Replacing the long-range repulsion in a 12-dot piece of the triangular lattice by a short-range lower bound

The dots, with one orbital each, lie on a triangular grid:

     1
   2   3   4
 5   6   7   8   9
          10  11
            12

The 21 nearest-neighbour bonds are 1–2–3–4, 5–6–7–8–9, 10–11–12, 1–3, 2–5, 2–6, 3–6, 3–7, 4–7, 4–8, 7–10, 8–10, 8–11, 9–11 and 10–12. The Hamiltonian is H = −t Σ hᵢⱼ + U Σ nᵢ↑nᵢ↓ + Σ Vᵢⱼnᵢnⱼ, where hᵢⱼ = Σσ (c†ᵢσ cⱼσ + h.c.) hops along a bond. Here t = 1 and U = 20, so energies are in units of t. The last sum has each pair of dots once. At r spacings apart, Vᵢⱼ is 4/r rounded to 0.01.

E₀ is the lowest energy of this finite extended Hubbard model with four electrons. How much of the repulsion can a short-range model keep, while staying below it as an operator?

Bounds are rounded outwards (lower ones down, upper ones up), and the uniform repulsion W is rounded down. Errors come from the printed numbers.

Up to one-body terms the repulsion is ½Σᵢⱼ Vᵢⱼnᵢnⱼ, with Vᵢᵢ = U. Some of its rows are:
dot 1: 20.00, 4.00, 4.00, 2.31, 2.00, 2.31, 2.00, 1.51, 1.15, 1.33, 1.11, 1.00
dot 2: 4.00, 20.00, 4.00, 2.00, 4.00, 4.00, 2.31, 1.51, 1.11, 1.51, 1.15, 1.11
dot 3: 4.00, 4.00, 20.00, 4.00, 2.31, 4.00, 4.00, 2.31, 1.51, 2.00, 1.51, 1.33
dot 4: 2.31, 2.00, 4.00, 20.00, 1.51, 2.31, 4.00, 4.00, 2.31, 2.31, 2.00, 1.51
dot 5: 2.00, 4.00, 2.31, 1.51, 20.00, 4.00, 2.00, 1.33, 1.00, 1.51, 1.11, 1.15
dot 6: 2.31, 4.00, 4.00, 2.31, 4.00, 20.00, 4.00, 2.00, 1.33, 2.31, 1.51, 1.51

Put xᵢ = nᵢ − ρᵢ, with ρ = (0.43, 0.35, 0.31, 0.15, 0.47, 0.28, 0.17, 0.31, 0.43, 0.28, 0.35, 0.47) rounded from the symmetry-averaged density of H's numerical ground state and adjusted so that Σxᵢ = 0; all eigenvalues below are on such neutral vectors. If V − W is positive semidefinite on them, dropping ½x·(V − W)x can only lower the energy. This is Onsager's argument, and it leaves the repulsion W and a one-body potential. The simpler model's ground state, tried in the full H, also gives an upper bound. A uniform on-site W can be as large as V's least eigenvalue, 14.545, whose charge pattern is (0.07, 0.25, −0.55, 0.36, −0.15, 0.04, 0.30, −0.55, 0.07, 0.04, 0.25, −0.15). With W = 14.54, the dropped term's mean in H's numerical ground state is spread over V's eigenvectors as follows.

eigenvalue v | ⟨x²⟩ along it | ½(v − 14.54)⟨x²⟩
14.545 | 0.2740 | 0.001
14.601 | 0.2321 | 0.007
14.914 | 0.3263 | 0.061
15.161 | 0.3393 | 0.105
15.367 | 0.3306 | 0.137
16.365 | 0.2957 | 0.270
16.505 | 0.2349 | 0.231
18.626 | 0.1990 | 0.407
19.316 | 0.1835 | 0.438
20.732 | 0.1389 | 0.430
26.863 | 0.0379 | 0.234

A small semidefinite program then chooses, for each of two ranges, a W that is positive semidefinite on neutral vectors and makes that mean nearly least, and V − W ⪰ 0 is checked exactly after rounding. The table has one entry of each symmetry class where some W isn't 0.

dot or pair | V | W on-site | W up to one bond
1 | 20.00 | 16.03 | 17.56
2 | 20.00 | 14.48 | 17.22
3 | 20.00 | 14.35 | 16.57
4 | 20.00 | 13.77 | 15.92
5 | 20.00 | 15.93 | 17.92
6 | 20.00 | 14.23 | 16.87
7 | 20.00 | 14.79 | 16.97
1–2 | 4.00 | 0 | 1.57
1–3 | 4.00 | 0 | 1.31
2–3 | 4.00 | 0 | 1.19
2–5 | 4.00 | 0 | 1.67
2–6 | 4.00 | 0 | 1.36
3–4 | 4.00 | 0 | 0.97
3–6 | 4.00 | 0 | 1.06
3–7 | 4.00 | 0 | 1.24
4–7 | 4.00 | 0 | 1.46
5–6 | 4.00 | 0 | 1.64
6–7 | 4.00 | 0 | 1.31

Each interacting model's energy is certified by Cholesky factorization in every spin sector, in about 1.8 s. The best determinant found, which breaks spin symmetry with |n↑ − n↓| up to 0.65, gives 2.978, which is 1.299 above the last row's upper bound. Errors are measured from that bound, as shares of this correlation energy.

W | largest eigenvalue of V − W | dropped term's mean in H's state | Σ⟨nᵢ↑nᵢ↓⟩ in the simpler model | E₀ ≥ | E₀ ≤ | lower bound's error
none (Hartree) | 26.86 | 21.165 | 0.46 | −24.447 | 11.919 | 2011%
uniform on-site | 12.32 | 2.321 | 0.03 | −0.895 | 2.011 | 198%
on-site | 11.95 | 1.753 | 0.03 | −0.374 | 2.083 | 158%
up to one bond | 5.60 | 0.453 | 0.03 | 1.189 | 1.721 | 38%
all of V | 0.00 | 0.000 | 0.02 | 1.678 | 1.679 | –

Cutting V off in the fluctuations x, while keeping the one-body potential, isn't safe. Taking U alone or U and the bonds' Vᵢⱼ as W leaves least eigenvalues of −5.46 and −5.79 in V − W, and gives energies of about 6.157 and 1.842, both above E₀.